Lattice gas on the trillium lattice, with V₁, V₂, V₃, W₁ and W₂

The infinite trillium lattice has sites (2,1,−1), (0,0,0), (−1,2,1), (1,−1,2), repeated with periods (4,0,0), (0,4,0) and (0,0,4), with metric R² = x² + y² + z². Each site has an occupation n = 0 or 1, and H = Σ V nᵢnⱼ + Σ W nᵢnⱼnₖ, counting each pair once, with couplings labelled by symmetry class. W₁ acts on every image of the equilateral triangle (−2,1,−1), (0,0,0), (−1,2,1) (1 per site). W₂ acts on every image of the triangle (2,1,−1), (0,0,0), (−1,2,1) (6 per site).

class | R² | example | pairs per site
1 | 6 | (2,1,−1) to (0,0,0) | 3
2 | 14 | (0,0,0) to (3,2,1) | 6
3 | 16 | (0,0,0) to (4,0,0) | 3

Bound the least energy per site E₀ at each density θ from 0 to 1, for (V₁, V₂, V₃, W₁, W₂) = (−5, 2, 2, 1, −1).

With spatial averages θ = ⟨n⟩, P = ⟨nᵢnⱼ⟩ and T = ⟨nᵢnⱼnₖ⟩, the energy per site is E = 3V₁P₁ + 6V₂P₂ + 3V₃P₃ + W₁T₁ + 6W₂T₂. An inequality that holds in every state of a small cluster can be averaged over all the cluster's symmetry images. That makes it a linear constraint on these moments in any configuration, periodic or not. Below, a, b, c, … are the values on a cluster's sites, in order, and brackets give the classes of their pairs. Coexisting domains of two structures attain the chord between their points (θ, E). Kanamori's method proves a chord to be E₀ by writing E minus the chord as a sum of nonnegative terms.

For (−5, 2, 2, 1, −1), E = −15P₁ + 12P₂ + 6P₃ + T₁ − 6T₂. A search of periodic cells suggests these structures, with moments (θ, P₁, P₂, P₃, T₁, T₂):
I: the empty lattice; (0, 0, 0, 0, 0, 0); E = 0
II: particles only at (4,0,−4), (0,4,−4), (3,2,−3), (−1,6,−3), (1,3,−2), (−3,7,−2), (−2,−3,−1), (2,1,−1), (−4,−4,0), (0,0,0), (−1,−2,1), (7,6,1), (1,−1,2), (5,7,2), (2,−3,3), (6,5,3), (4,−4,4), (−4,4,4), (3,−2,5), (7,2,5), (5,−1,6), (−3,3,6), (6,1,7), (−2,5,7), with periods (12,0,0), (0,12,0), (0,0,12) (108-site cell, space group P4₁32); (2/9, 1/9, 1/27, 0, 2/27, 1/27); E = −37/27
III: particles only where y + z ≡ 0, 1, 7 mod 8 (8-site cell, space group P222₁); (1/2, 1/3, 1/6, 1/6, 1/4, 1/6); E = −11/4
IV: the full lattice; (1, 1, 1, 1, 1, 1); E = −2

On the triangle a (2,1,−1), b (0,0,0), c (4,0,0) [ab, ac in class 1; bc in 3], the integer N = b+c−a has ⟨N⟩ = θ and ⟨N²⟩ = 3θ − 4P₁ + 2P₃, so N(N−1) ≥ 0 gives L₁ = θ − 2P₁ + P₃ ≥ 0.
On the triangle a (2,1,−1), b (0,0,0), c (−1,2,1) [ac in class 2; abc in T₂], L₂ = ⟨ac(1−b)⟩ = P₂ − T₂ ≥ 0.
On the tetrahedron a (2,1,−1), b (0,0,0), c (−1,2,1), d (1,−1,2) [ab, bc, bd in 1; ac, ad, cd in 2], N = a−b+c+d has ⟨N⟩ = 2θ and ⟨N²⟩ = 4θ − 6P₁ + 6P₂, so N(N−1) ≥ 0 gives L₃ = θ − 3P₁ + 3P₂ ≥ 0.
On the tetrahedron a (2,1,−1), b (0,0,0), c (4,0,0), d (3,2,1) [ab, ac, ad in 1; bc in 3; abd in T₂; acd in T₁], L₄ = ⟨abcd + a(1−b)(1−c)(1−d) + bc(1−a)⟩ = θ − 3P₁ + P₃ + T₁ + T₂ ≥ 0.
Chord I–II is exact, as E + (37/6)θ = (7/2)L₁ + 7L₂ + (5/3)L₃ + L₄ + (3/2)P₃ ≥ 0.
On a cluster of 10 sites, optimized weights (not listed), checked on all 2¹⁰ states, give L₅ = 2 + 13θ − 48P₁ + 19P₂ + 18P₃ + 2T₁ + 5T₂ ≥ 0.
Chord II–III is not proved: E − (−(149/30)θ − 36/95) = (61/38)L₁ + (719/95)L₂ + (79/285)L₃ + (59/95)L₄ + (18/95)L₅ + (69/190)P₃ ≥ 0 falls 32/285 short, at moments (6/19, 3/19, 1/19, 0, 2/19, 1/19) for which no structure was found.
On (2,1,−1), (0,0,0), (−1,2,1) [ab, bc in class 1; abc in T₂], L₆ = ⟨b(1−a)(1−c)⟩ = θ − 2P₁ + T₂ ≥ 0.
On the tetrahedron a (2,1,−1), b (0,0,0), c (−1,2,1), d (1,−1,2) [ab, bc, bd in 1; ac, ad, cd in 2; abc, abd, bcd in T₂], L₇ = ⟨acd(1−b) + (1−a)(1−b)(1−c)(1−d)⟩ = 1 − 4θ + 3P₁ + 3P₂ − 3T₂ ≥ 0.
On a (2,1,−1), b (0,0,0), c (4,0,0), d (3,−2,1), e (3,2,1), f (1,−1,2), g (2,1,3), add these lines, whose means follow the arrows:
  5(a + c + e) → 15θ
  −5(ab + cd + eg) − 6(ac + ae + ce) → −33P₁
  4(bd + bg + dg) − (ad + af + be + cf + cg + ef) → 6P₂
  ag + bc + de → 3P₃
  6ace → 6T₁
  3(abf + cdf + efg) + 2(abe + acd + ceg) − 4(bdf + bfg + dfg) → 3T₂
Over 2⁷ states the least sum is 0, so L₈ = 5θ − 11P₁ + 2P₂ + P₃ + 2T₁ + T₂ ≥ 0.
Chord III–IV is exact, as E − ((3/2)θ − 7/2) = (11/2)L₁ + (1/2)L₂ + (9/2)L₆ + (7/2)L₇ + (1/2)L₈ ≥ 0.

A linear program at fixed θ also bounds E₀, starting from the range that the one-site moment leaves each term alone (Fréchet's inequalities). The table gives its bound at the θ of II and III as larger clusters are admitted, and the worst gap there, relative to the 23/8 by which III beats a random arrangement with the same θ, which has E = 1/8.

θ | 2/9 | 1/2 | gap
each term alone (Fréchet) | −14/3 | −21/2 | 270%
plus L on ≤ 3 sites | −5/3 | −15/4 | 35%
plus L on ≤ 4 sites | −37/27 | −17/6 | 2.9%
plus L on ≤ 7 sites | −37/27 | −11/4 | 0
plus L on ≤ 10 sites | −37/27 | −11/4 | 0

The searches whose results were kept took 1 s.